A one-dimensional cluster ABC with contact forces

The real line holds one particle A of mass 1, one particle B of mass 9 and a fixed centre C. H = Σpᵢ²/2mᵢ + Σgᵢⱼδ(xᵢ − xⱼ) over three pairs (ħ = 1), where g(AB) = −4, g(AC) = 1 and g(BC) = −1. Is ABC stable, and where is the bottom E of its spectrum?

Decimal bounds, including those on the margin of stability, are rounded outwards (lower ones down, upper ones up). Percentages come from the printed bounds.

A pair of reduced mass μ has the cusp exp(−κ|x|), with κ = −μg: κ(AB) = 4 × 9/10 = 18/5, κ(AC) = −1 × 1 = −1 and κ(BC) = 1 × 9 = 9. So AB is bound at −½ × 18/5 × 4 = −36/5 and BC is bound at −½ × 9 × 1 = −9/2.

Share each particle's kinetic energy equally among its attractive pairs (one for A, two for B), which then have reduced masses μ(AB) = 18/19 and μ(BC) = 18. Dropping the AC repulsion leaves E ≥ −Σμg²/2 = −315/19 ≥ −16.5790.

Barta: E is at least the least Hψ/ψ of any positive ψ. The product ψ of the three cusps cancels every δ, and decays in each gap at the rate a = Σκ of the pairs spanning it. With vᵢ = −∂ᵢ ln ψ/mᵢ, the three orderings up to reflection have
ordering | a | v | Hψ/ψ = −Σ½mv² | probability
ABC | 13/5, 8 | −13/5, −3/5, 0 | −169/50 − 81/50 = −5 | 63/116
ACB | 13/5, 63/5 | −13/5, 0, 7/5 | −169/50 − 441/50 = −61/5 | 10/29
BAC | 63/5, 8 | −7/5, 23/5, 0 | −441/50 − 529/50 = −97/5 | 13/116
The least value, in BAC, proves E ≥ −97/5 = −19.4000. The probabilities go as 1/Πa, and averaging gives E ≤ −1319/145 ≤ −9.0965.

The v need not be a gradient. Squaring ∂ᵢ + mᵢvᵢ proves E ≥ −max Σ½mv² whenever the separation speeds of two neighbours, before and after their exchange, add up to at least −2g: 8 for AB, −2 for AC and 2 for BC. The centre C keeps v = 0. The optimum rounds to this, with v reversed and negated in mirror images.
ordering | v | Σ½mv²
ABC | −4.01, −0.65, 0 | 9.9413
ACB | −1.92, 0, 1.35 | 10.04445
BAC | −0.72, 3.92, 0 | 10.016
In ABC, for instance, AB has 3.36 + 4.64 = 8 with BAC and BC has 0.65 + 1.35 = 2 with ACB. Hence E ≥ −10.04445.

For an upper bound, let the rate in a gap depend freely on the two groups that it separates: a = 3.1 for A–BC, 11.6 for B–AC and 8.1 for C–AB.
ordering | probability, rounded to sum to 1 | v | Σ½mv² | contacts Σga
ABC | 0.5088 | −3.1, −5/9, 0 | 6.194 | −12.4 − 8.1 = −20.5
ACB | 0.3552 | −3.1, 0, 58/45 | 12.28 | 3.1 − 11.6 = −8.5
BAC | 0.1360 | −58/45, 3.5, 0 | 13.60 | −46.4 + 8.1 = −38.3
The unrounded entries give E ≤ −9.2937, and sums of 3, 8 and 24 such functions give −9.3569, −9.4414 and −9.4604 (0.73 s).

Against E ≤ −9.4604, relative gaps are 75% for shared kinetic energy, 105% for Barta and 5.6% for the unrounded v, whose bound is −9.9949 (9 ms). Dropping the AC repulsion lowers that to −11.993. Uncertified, the optimum's multipliers (and the trial state) give probability 0.410 (0.474) to ABC, 0.335 (0.382) to ACB and 0.255 (0.144) to BAC, while ⟨δ⟩ is 3.29 (3.16) for AB, 1.29 (2.07) for AC and 8.11 (8.35) for BC.

Thresholds are −36/5 for C + AB, −9/2 for A + BC and 0 for B + AC. So ABC is stable, by at least 2.2604 and at most 2.7949, against C + AB.